The head of the 1 ← 0 band of ⁷Li⁹Be

For the ²Σ⁺ state of ⁷Li⁹Be, with electron spin ignored, let ρ = r/(2.571 Å) > 0 be the scaled bond length and z = 1 − 1/ρ. At rotational quantum number J, in cm⁻¹,

H_J = 0.6465(−d²/dρ² + J(J + 1)/ρ²) + V, V = 45300z² − 46000z³ − 86000z⁴ − 59400z⁵ + 590000z⁶.

The constant B = 0.6465 belongs to the reduced mass 3.9449 u. V was fitted to B3LYP/def2-TZVPP energies from 2.17 to 3.40 Å (rms error 1 cm⁻¹ about its unrounded minimum) and made to keep a single well outside that range; the rounded numbers define H_J.

Its eigenvalues are E(v, J), v = 0, 1, …. The R branch has lines R(J) = E(1, J + 1) − E(0, J). Find a J at which they stop rising and turn back, and prove it. All claims are about this model, not about experiment.

Bounds, including derived ones, are rounded outwards (lower ones down, upper ones up). Widths come from the rounded bounds, not all of which are printed.

An uncertified grid solution has rotational constants B₀ = 0.63896 and B₁ = 0.62333. With m = J + 1 the lines are then near 328.17 + 1.26229m − 0.01563m², highest at J ≈ 39.4. The centrifugal term −4Dm³, with D = 0.6465²/45300 = 9.23×10⁻⁶, moves this to 34.8, and the grid's own lines peak at J = 33. A proof needs opposite signs for

R(33) − R(32) = E(1, 34) − E(1, 33) − E(0, 33) + E(0, 32),
R(34) − R(33) = E(1, 35) − E(1, 34) − E(0, 34) + E(0, 33).

Upper bounds alone decide neither. Sharp lower bounds up to v = 1 need a rough one on v = 2. Sturm's theorem gives V ≥ 23100(z + 0.01)² − 5 on z < 1. This Kratzer potential has the exact levels 23100·1.01²·(1 − g/n²) − 5, with g = 23100/0.6465 = 35730.8585 and n = v + ½ + √(g + (J + ½)²). Hence E(2, 32) ≥ 1256.7 (n = 194.299657), E(2, 33) ≥ 1296.2 (n = 194.471635), E(2, 34) ≥ 1336.6 (n = 194.648662) and E(2, 35) ≥ 1378.1 (n = 194.830727).

At J = 34, the 2 functions ρ^(251 + k) exp(−243ρ), k = 0, 1, have Ritz values θ = 916.32, 1225.73, rounded up. The residuals (H − θᵢ)φᵢ of the Ritz vectors have the Gram matrix

G ≈ [130.1, −70.89; −70.89, 462.1].

The distances to 1336.6 are d = 420.3, 110.9. Lehmann's lower bounds are the eigenvalues of the matrix form of Temple's formula,

θᵢδᵢⱼ − Gᵢⱼ/√(dᵢdⱼ) ≈ [916.00, 0.33; 0.33, 1221.55],

namely E(0, 34) ≥ 916.00 and E(1, 34) ≥ 1221.55.

The table's first two rows take their upper bounds from ρ^251 to ρ^252, times exp(−243ρ), and each later row adds one power at either end. Widths of enclosures are relative to 2B = 1.293, the spacing of lines near the band's origin. Bounds that are not printed are kept to 7 decimals. Lehmann's times leave out optimizing the Kratzer potential and the exponents.

lower bounds | width of E(0, 34) | width of E(1, 34) | R(33) − R(32) | R(34) − R(33) | time
Kratzer | 3360% | 9210% | [−163, 163] | [−163, 163] | 200 ms
Lehmann, 2 functions | 25% | 323% | [−4.6, 4.7] | [−4.8, 4.6] | 30 ms
Lehmann, 4 functions | 0.22% | 294% | [−3.8, 3.9] | [−3.9, 3.8] | 30 ms
Lehmann, 6 functions | 0.036% | 0.95% | [0.013, 0.039] | [−0.034, −0.005] | 40 ms
Lehmann, 8 functions | 0.00019% | 0.27% | [0.0226, 0.0291] | [−0.0231, −0.0155] | 40 ms
Lehmann, 10 functions | 3.9×10⁻⁵% | 0.0030% | [0.026038, 0.026109] | [−0.019107, −0.019015] | 50 ms

Both signs are first decided with 6 functions. The last row gives

J | E(0, J) | E(1, J + 1) | R(J)
32 | [833.3911753, 833.3911757] | [1184.370439, 1184.370469] | [350.9792633, 350.9792937]
33 | [874.2082595, 874.2082599] | [1225.213592, 1225.213631] | [351.0053321, 351.0053715]
34 | [916.1758839, 916.1758844] | [1267.162149, 1267.162201] | [350.9862646, 350.9863171]

So the R branch of ⁷Li⁹Be turns back at J = 33, about 22.8 cm⁻¹ above the band's origin. The rigid estimate 39.4 is 6 lines too late, and the corrected one, 34.8, is 2 lines too late.

Gaps and ratios use the printed bounds unless stated. Intermediate decimals and uncertified values are each rounded from full precision, but the formula for the lines and both estimates of J use the printed constants.